Ground-state conditions on ⟨ZZ⟩ for the transverse-field Ising antiferromagnet on the square-hexagon-dodecagon lattice with the short diagonals of its dodecagons, J = (1, 1, 1, 1), h = 3

Spins 1/2 with Pauli matrices X, Y, Z sit on the infinite square-hexagon-dodecagon lattice with the short diagonals of its dodecagons. Its 2D cell has twelve sites (A1 to A12), and A9(1,0) is A9 shifted by (1,0) cells. Each cell's 30 bonds form four symmetry classes:
class 1, J₁ = 1: A1–A9(1,0), A2–A12(1,0), A3–A11(1,−1), A4–A10(0,1), A5–A6(−1,1), A7–A8(0,−1) (making dimers)
class 2, J₂ = 1: A1–A2, A3–A6, A4–A8, A5–A11, A7–A10, A9–A12 (making dimers)
class 3, J₃ = 1: A1–A3, A2–A8, A4–A11, A5–A12, A6–A7, A9–A10 (making dimers)
class 4, J₄ = 1: A1–A6, A1–A8, A2–A3, A2–A4, A3–A7, A4–A5, A5–A9, A6–A10, A7–A9, A8–A11, A10–A12, A11–A12 (short diagonals, making hexagons)
H = Σ J ZᵢZⱼ − h Σ Xᵢ counts each bond once, with h = 3. Bound z₃, the mean of ⟨ZZ⟩ over the class-3 bonds, from both sides, for every periodic state that has the least energy per site, e.

Bounds and ranges are rounded outwards (lower ends down, upper ends up). Widths and percentages come from the printed numbers.

Let z₁, z₂, z₃, z₄ be the means of ⟨ZZ⟩ over each class and x that of ⟨X⟩ over the sites. Then e = 0.5 z₁ + 0.5 z₂ + 0.5 z₃ + z₄ − 3x. A ground state is stationary, ⟨[H, O]⟩ = 0 for any local O. It is also stable, ⟨P†[H, P]⟩ ≥ 0, as no local operator P can lower its energy (Bratteli–Kishimoto–Robinson). Both conditions are linear in the state, so they survive averaging over symmetries.

Call A1 site 0 and its neighbours A9(1,0), A2, A3, A6, A8 sites 1 to 5. Then
  [H, Z₀]/2i = 3Y₀
  [H, Y₀]/2i = −3Z₀ − X₀Z₁ − X₀Z₂ − X₀Z₃ − X₀Z₄ − X₀Z₅
For P = aZ₀ + ibY₀, stability reads a²(3x) + 2ab(3) + b²(3x − z₁ − z₂ − z₃ − 2z₄) ≥ 0 for all real a and b. So x > 0 and, since |⟨ZZ⟩| ≤ 1, the determinant gives 3x² + 5x ≥ 3. That alone proves x ≥ 0.468.
Stationarity of Y₀Z₁, with equivalent strings merged, is
  −x + 3⟨Y₀Y₁⟩ − 3z₁ − ⟨X₀Z₁Z₂⟩ − ⟨X₀Z₁Z₃⟩ − ⟨X₀Z₁Z₄⟩ − ⟨X₀Z₁Z₅⟩ = 0.

Any state bounds e from above. These repeat a unit along the given cell vectors, perhaps with commuting or disjoint gates on top, so that interval arithmetic can evaluate them on the infinite lattice.
optimized unit | repeated by | e ≤
twelve unentangled spins | (1,0) (0,1) | −3 + 10⁻⁶
twelve spins with 30 commuting gates exp(−iθSᶻSᶻ), one a bond, in local axes | (1,0) (0,1) | −3.1673
one 12-site cluster | (1,0) (0,1) | −3.1372
one 12-site cluster joined by three 4-site gates | (1,0) (0,1) | −3.1783

The matrix ⟨P†Q⟩ over any list of operators is positive semidefinite in every state. A ground state averaged over symmetries keeps its energy, so entries can be equated under translations and 12 point operations, and many vanish or coincide by spin symmetries and time reversal. Optimizing over the remaining entries, or moments, is a semidefinite program, whose dual certificate is verified in interval arithmetic. The list is centred on A1, with 1 included, and reach is the sum of an operator's sites' distances from the centre, in bonds. This positivity uses X, Y, Z to reach 2 (51); H's own bond strings to reach 4 (28); other Pauli strings on bonds to reach 2 (64). Stability uses X, Y, Z to reach 1 (18); bond strings to reach 1 (45). The equations come from those short products O of two listed operators whose commutator needs no new moment. Each row minimizes and maximizes z₃, and also e where no trial energy is assumed.
row | constraints | moments | equations | z₃ | width, of the possible 2 | e | seconds for z₃
1 | positivity, and e at most the unentangled state's | 944 | 0 | −0.530 to 0.353 | 44% | ≥ −3.1896 | 1
2 | positivity, and e at most the best trial state's | 944 | 0 | −0.215 to −0.012 | 10% | ≥ −3.1896 | 1
3 | positivity and stationarity, with no trial state | 944 | 22 | −0.990 to 0.944 | 97% | −3.1894 to 3.4540 | 1
4 | row 3, and stability for P on one site | 944 | 22 | −0.294 to 0.108 | 20% | −3.1894 to −3.0083 | 1
5 | row 3, and stability for sums of one-site operators | 944 | 22 | −0.196 to −0.016 | 9.0% | −3.1894 to −3.1286 | 1
6 | row 5, with bond strings in those sums | 1114 | 64 | −0.149 to −0.063 | 4.3% | −3.1893 to −3.1677 | 3
7 | row 6 without stationarity | 1114 | 0 | −0.184 to −0.029 | 7.8% | −3.1896 to −3.1648 | 3
8 | row 6, and e at most the best trial state's | 1114 | 64 | −0.146 to −0.069 | 3.9% | ≥ −3.1893 | 3
9 | row 8 with longer lists | 3333 | 76 | −0.129 to −0.084 | 2.3% | ≥ −3.1879 | 37

Row 9 takes products of spins two steps apart to reach 2 (162) for positivity. The trial energy alone (row 2) leaves a window of 0.203, stability and stationarity alone (row 6) leave 0.086, and together (row 8) they leave 0.077. With no wavefunction at all, the conditions prove e ≤ −3.1677, which beats the unentangled state but not the best one.

The rows' certificates aren't printed. Row 9 gives the best lower bound on e, and a trial state the best upper one. So −3.1879 ≤ e ≤ −3.1783, which is 0.1783 to 0.1879 below the unentangled state's −3. Diagonalizing 12 sites with periods (1,0) (0,1) gives an uncertified −3.1928, which the lower bound rules out for the infinite lattice.
The result is −0.129 ≤ z₃ ≤ −0.084, from row 9. The unentangled state has 0.000, which is ruled out, and the best trial state has −0.101. Row 8 also bounds other symmetry-averaged means:
mean | proved range
z₁ | −0.221 to −0.159
z₂ | −0.146 to −0.062
z₄ | −0.185 to −0.129
ZZ on A1–A12(1,0) (2 steps apart) | −0.014 to 0.104
ZZ on A1–A10(1,0) (2 steps apart) | −0.034 to 0.094
ZZ on A1–A4(1,−1) (3 steps apart) | −0.148 to 0.096

At other fields, row 6 needs no trial state to give:
h | z₃ | e | width of e's range, relative to its lower end
1 | −0.881 to 0.774 | −1.6762 to −1.2610 | 25%
2 | −0.453 to 0.174 | −2.2948 to −2.2121 | 3.6%
4 | −0.099 to −0.077 | −4.1425 to −4.1345 | 0.19%
5 | −0.080 to −0.071 | −5.1151 to −5.1113 | 0.074%
7 | −0.060 to −0.057 | −7.0835 to −7.0823 | 0.017%